A moment bootstrap for the Kondo–Heisenberg model on the dimerized chain at n = 1

Spin-½ electrons move on an infinite one-dimensional lattice with sites A and B in each cell. Each site i also has a localized spin ½, labelled i′. Each cell's bonds, with the far end's cell offset in brackets, are of two types:
  α (strong): A–B, with t = 1, J′ = 2
  β (weak): B–A(1), with t = 0.7, J′ = 0.98
Each site has two bonds.

  H = Σ_bonds [−t T_ij + J′ S_i′·S_j′] + Σ_sites J_K S_i·S_i′,

with T_ij = Σ_σ (c†_iσ c_jσ + h.c.), q_i = n_i − 1 and S_i the spin at i. Here J_K = −4. There is n = 1 electron per site, and e is the ground-state energy per site. Which families of operators raise the lower bound on e most?

Bounds on e are rounded outwards (lower ones down, upper ones up). Gaps and percentages come from the rounded bounds.

For any operators O_a, the matrix ⟨O_a† O_b⟩ is positive semidefinite. The expectation values (moments) of a ground state averaged over the symmetries of H, particle–hole included, obey this. So the least energy of all symmetric moments that do, and that have the given density, is a lower bound, which a sum of squares certifies. Sites are named by position, so B1 is site B of cell 1. The equation of motion
  [c↑(A1), H] = −0.7 c↑(B0) − c↑(B1) − 2(S(A1′)·σ c(A1))↑
suggests which O to try, with σ the Pauli matrices.

Positive density matrices on single bonds, kept throughout, give e ≥ −3.1129. At that optimum the amplitudes g = ⟨c†_i↑ c_j↑⟩ around the unprimed orbital of a site have Σg² = 2 × 0.467² ≈ 0.436, above Pauli's limit ⟨n↑⟩(1 − ⟨n↑⟩) = 0.500 × 0.500 ≈ 0.250. Operators are taken from windows: those of radius 0 to 4, counted in bonds, around the site A0 hold 1, 3, 5, 7 and 9 sites. Taking as O every c_i and c†_i in the largest window gives −2.8300. That optimum has Σg² = 2 × 0.3236² ≈ 0.209. The orbital is empty, spin up, spin down or doubly occupied with probabilities 0.0707, 0.4293, 0.4293 and 0.0707, for which Cauchy–Schwarz allows 0.4293(√0.0707 + √0.0707)² ≈ 0.121, so no state has these moments. Adding b_iσ = (2n_i,−σ − 1)c_iσ and S_i′ c_i gives −2.6118. With windows of radius 0, 1, 2, 3 and 4 this bound is −3.1129, −2.6721, −2.6256, −2.6149 and −2.6118.

Upper bounds come from trial states. Uncorrelated sites, filled at random so as to minimize just the on-site terms, have energy −1. A Fermi sea among frozen local spins (hardly any net spin) gives e ≤ −1.9165. Matrix-product states of bond dimension 16, 40 and 100 give e ≤ −2.2667, −2.2710 and −2.2714. A gap is the distance from a lower bound to −2.2714, relative to the energy −1 + 2.2714 = 1.2714 gained over the uncorrelated sites.

Each round now tries every remaining family and keeps the best. One-site operators fill the window of radius 3, and the others that of radius 2, which has 4 bonds. Here a pair i, j is a bond; l is two bonds from i. Adjoints and all spin components are included, and an index may be primed. A ground state also has ⟨[H, O]⟩ = 0, which is tried for number-conserving O of low degree whose equation needs no new moments. Each entry is the rise of the rounded lower bound, in percent of the distance 0.3404 from −2.6118 to the upper bound, and 0 stands for anything under 0.05.
family | new moments at first | round 1 | round 2 | round 3 | round 4 | round 5 | round 6
{n_i, n_i², S_i S_i′, S_i, c†_i c_j} | 108 | 10.9 | 0.2 | 0.7 | 0.1 | 0.5 | 0.5
{c_i c_i, c_i c_j} | 15 | 0 | 0.2 | 0.1 | 0 | 0 | 0
q_i c_j | 38 | 0.9 | 1.4 | 0.8 | 0.6 | 0.8 | 1.0
S_i c_j | 134 | 27.9 | kept | kept | kept | kept | kept
c†_i c_j c_j | 37 | 0.4 | 1.2 | 0.9 | 0.7 | 1.1 | kept
S_i b_j | 134 | 8.5 | 15.7 | 7.0 | kept | kept | kept
q_i b_j | 38 | 1.8 | 0.4 | 0.3 | 0.1 | 0.3 | 0.2
c_i c_l | 8 | 0 | 0 | 0 | 0 | 0 | 0
q_i c_l | 35 | 0.1 | 0.2 | 0 | 0.1 | 0.1 | 0.2
S_i c_l | 122 | 1.4 | 23.3 | kept | kept | kept | kept
⟨[H, O]⟩ = 0 | 0 | 0 | 0.6 | 1.3 | 2.4 | kept | kept
Once S_i c_j is in, the gain from S_i c_l grows from 1.4% to 23.3%. Most of what {n_i, n_i², S_i S_i′, S_i, c†_i c_j} offered in round 1 is also supplied by S_i c_j.

In the ladder each row adds to those above it. The last columns are some uncertified means at one optimum. Sums and limits use their unrounded values.
added | moments | largest matrix | seconds for this solve alone | lower bound | gap | S_i·S_i′ | T_ij on α | S_i′·S_j′ on α | T_ij on β | S_i′·S_j′ on β | Σg² | its Cauchy–Schwarz limit
bonds only | 48 | 10 | <0.1 | −3.1129 | 66% | 0.122 | 1.867 | −0.695 | 1.867 | −0.695 | 0.436 | 0.240
c_i | 54 | 10 | <0.1 | −2.8300 | 44% | 0.197 | 1.294 | −0.632 | 1.294 | −0.632 | 0.209 | 0.121
{b_i, S_i′ c_i} | 94 | 27 | <0.1 | −2.6118 | 27% | 0.147 | 1.471 | −0.673 | 0.817 | −0.673 | 0.177 | 0.220
S_i c_j | 228 | 43 | <0.1 | −2.5167 | 19% | 0.135 | 1.514 | −0.647 | 0.825 | −0.582 | 0.186 | 0.236
S_i c_l | 372 | 55 | 0.1 | −2.4375 | 13% | 0.135 | 1.450 | −0.638 | 0.851 | −0.484 | 0.177 | 0.235
S_i b_j | 628 | 71 | 0.2 | −2.4138 | 11% | 0.127 | 1.466 | −0.635 | 0.872 | −0.476 | 0.182 | 0.236
⟨[H, O]⟩ = 0 | 628 | 71 | 0.3 | −2.4055 | 11% | 0.144 | 1.452 | −0.609 | 0.803 | −0.439 | 0.172 | 0.230
c†_i c_j c_j | 715 | 79 | 0.3 | −2.4018 | 10% | 0.144 | 1.450 | −0.608 | 0.795 | −0.433 | 0.171 | 0.228
q_i c_j | 808 | 87 | 0.5 | −2.3984 | 10% | 0.145 | 1.451 | −0.607 | 0.792 | −0.427 | 0.171 | 0.228
all the others at once | 1071 | 101 | 0.7 | −2.3939 | 9.6% | 0.145 | 1.445 | −0.606 | 0.797 | −0.419 | 0.170 | 0.227
A spin with two neighbours has Σ_j S_i·S_j ≥ −1. In the row '{b_i, S_i′ c_i}', the unprimed orbital of a site holds a spin with probability 0.672, which allows −0.672, yet the sum is −0.855. The later rows respect this to 0.01 on that orbital.

From the bound −2.3984 after round 6, leaving out S_i c_j costs 0.1677; {b_i, S_i′ c_i} costs 0.1279; S_i c_l costs 0.0501; S_i b_j costs 0.0279; c_i costs 0.0202; ⟨[H, O]⟩ = 0 costs 0.0097; c†_i c_j c_j costs 0.0044; q_i c_j costs 0.0034.

The gap 0.1225 of the best bound splits among the terms of H by the difference of their uncertified means:
term | coefficient per site | mean in the bound | in the best trial state | part of the gap
S_i·S_i′ | −4 | 0.14534 | 0.15078 | −0.0218
T_ij on α bonds | −0.5 | 1.44496 | 1.55123 | −0.0531
S_i′·S_j′ on α bonds | 1 | −0.60575 | −0.62465 | −0.0189
T_ij on β bonds | −0.35 | 0.79695 | 0.58016 | 0.0759
S_i′·S_j′ on β bonds | 0.49 | −0.41910 | −0.13274 | 0.1403
These approximate parts add up to 0.1224.

Result: −2.3939 ≤ e ≤ −2.2714, a gap of 9.6%. The best mean-field energy found, −1.9165, is too high by 0.3549 to 0.4774.